The first gap of a non-separable two-dimensional optical lattice, without searching the zone

An atom in the infinite continuum has H = −(∂x² + 0.75∂y²) + V, of period 2π in each coordinate, with

V = −0.8 C₁ − 0.8 C₂ − 0.2 C₃ + 0.3 C₄
C₁ = cos x
C₂ = cos y
C₃ = cos x cos y
C₄ = cos 2y

All quantities are dimensionless, and Eₙ(k) is the nth Bloch level. Bound Δ = min E₂(k) − max E₁(k).

Bounds are rounded outwards (lower ones down, upper ones up). Percentages and bounds on Δ come from the printed numbers.

First compare with separable potentials. For factors in [−1, 1], a product falls short of 1 by at most the sum of their shortfalls, and is at most the mean of their squares. Both bounds are exact at the origin:

−1 + cos x + cos y ≤ C₃ ≤ 1/2 + (1/4) cos 2x + (1/4) cos 2y
V ≥ V₋ = −0.1 − 0.8 cos x − 0.05 cos 2x − 0.8 cos y + 0.25 cos 2y
V ≤ V₊ = 0.2 − cos x − cos y + 0.3 cos 2y

Their bands are sums of one-dimensional bands, whose edges are periodic or antiperiodic levels. Leaving out the constants:

axis | V₋: band 1 starts above | V₋: band 2 starts above | V₊: band 1 ends below
x | −0.269 | 0.564 | −0.347
y | −0.279 | 0.376 | −0.372

So E₁ ≤ 0.2 − 0.347 − 0.372 = −0.519 and, exciting along y, E₂ ≥ −0.1 − 0.269 + 0.376 = 0.007. That proves Δ ≥ 0.526.

Next put walls at x, y = ±π. Every Bloch state is allowed by free (Neumann) walls, and every state within hard (Dirichlet) walls obeys any Bloch condition. So at all k, E₂ is at least the second free level N₂, and E₁ at most the first hard level D₁. The box's states separate by parity. Term by term V ≥ −(0.8×1 + 0.8×1 + 0.2×1 + 0.3×1) = −2.1, and subdividing the cell proves V ≥ v = −1.52.

The factor cosⁿ(x/2) vanishes on the walls, and has ⟨−∂x²⟩ = n²/(8n − 4) and ⟨cos hx⟩ = n!²/[(n − h)!(n + h)!]. The product with n = 2 and 2 has kinetic energy 1/3 + 1/4, and ⟨C₁⟩ = 2/3, ⟨C₂⟩ = 2/3, ⟨C₃⟩ = 4/9 and ⟨C₄⟩ = 1/6. So D₁ ≤ −0.522, which with the bound from V₋ gives Δ ≥ 0.529.

N₂ is the least of the second all-even free level and the other parities' lowest ones. To see how one is bounded, take the lowest that is odd only in y.

function | kinetic energy t | mean square
f₁ = sin(y/2) | 0.1875 | 1/2
f₂ = cos x sin(y/2) | 1.1875 | 1/4
f₃ = sin(3y/2) | 1.6875 | 1/2
f₄ = cos x sin(3y/2) | 2.6875 | 1/4
f₅ = cos 2x sin(y/2) | 4.1875 | 1/4
f₆ = sin(5y/2) | 4.6875 | 1/2
f₇ = cos 2x sin(3y/2) | 5.6875 | 1/4
f₈ = cos x sin(5y/2) | 5.6875 | 1/4

C₁f₁ = f₂
C₂f₁ = −(1/2) f₁ + (1/2) f₃
C₃f₁ = −(1/2) f₂ + (1/2) f₄
C₄f₁ = −(1/2) f₃ + (1/2) f₆
Vf₁ = 0.4 f₁ − 0.7 f₂ − 0.55 f₃ − 0.1 f₄ + 0.15 f₆
C₁f₂ = (1/2) f₁ + (1/2) f₅
C₂f₂ = −(1/2) f₂ + (1/2) f₄
C₃f₂ = −(1/4) f₁ + (1/4) f₃ − (1/4) f₅ + (1/4) f₇
C₄f₂ = −(1/2) f₄ + (1/2) f₈
Vf₂ = −0.35 f₁ + 0.4 f₂ − 0.05 f₃ − 0.55 f₄ − 0.35 f₅ − 0.05 f₇ + 0.15 f₈

Orthogonal to f₁ and f₂, H ≥ t + v ≥ 1.6875 − 1.52 = 0.1675. So E = −0.3 is a lower bound if the Schur complement of H − E on f₁ and f₂ is nonnegative. Each other function lowers that by at most the product of its couplings over t + v − E, which leaves 1/2 × [[a, b], [b, c]], with
a = 0.8875 − 0.3025/0.4675 − 0.005/1.4675 − 0.0225/3.4675 ≥ 0.23
c = 0.94375 − 0.0025/0.4675 − 0.15125/1.4675 − 0.06125/2.9675 − 0.0125/4.4675 ≥ 0.811
|b| = |−0.35 − 0.0275/0.4675 − 0.0275/1.4675| ≤ 0.428
As a > 0 and ac ≥ b², this level is at least −0.3. That is no better than the 0.007 from V₋.

In large bases of sines and cosines, Ritz's method and a Schur complement, with V ≥ −1.52 on the omitted functions, give:

walls | first function | its energy | lowest level | second level
free | 1 | 0 | [−0.601, −0.600] | [0.825, 0.826]
free | sin(y/2) | 0.5875 | [0.10203, 0.10204] | –
free | sin(x/2) | 0.65 | [0.303, 0.304] | –
free | sin(x/2) sin(y/2) | 1.1875 | [0.908, 0.909] | –
hard | cos(x/2) cos(y/2) | −0.4125 | [−0.54461, −0.54460] | –

So N₂ ≥ 0.10203, from the sin(y/2) level, D₁ ≤ −0.54460, and Δ ≥ 0.64663. Conversely, E₂ ≤ 0.10204 at k = (0, 1/2) and E₁ ≥ −0.54461 at (1/2, 1/2), so Δ ≤ 0.64665. Reflected in the walls, a box's states are Bloch states, and here the walls lose nothing within the precision. Smaller bases, with at least one function for each level, fall short of that upper bound on Δ as follows.

kinetic energy up to | free functions | N₂ ≥ | D₁ ≤ | Δ ≥ | relative shortfall | time
1 | 7 | −0.63 | −0.41 | −0.22 | 134% | 8 ms
2.5 | 13 | −0.02 | −0.53 | 0.51 | 21% | 19 ms
5 | 24 | 0.1009 | −0.5434 | 0.6443 | 0.36% | 8 ms
10 | 44 | 0.10201 | −0.54459 | 0.64660 | 0.0077% | 10 ms

Moving one pair of walls to 0 and 2π gives N₂ ≥ −0.565 and D₁ ≤ 0.334 for x; N₂ ≥ −0.581 and D₁ ≤ 0.149 for y. Each of these fails to separate the bands.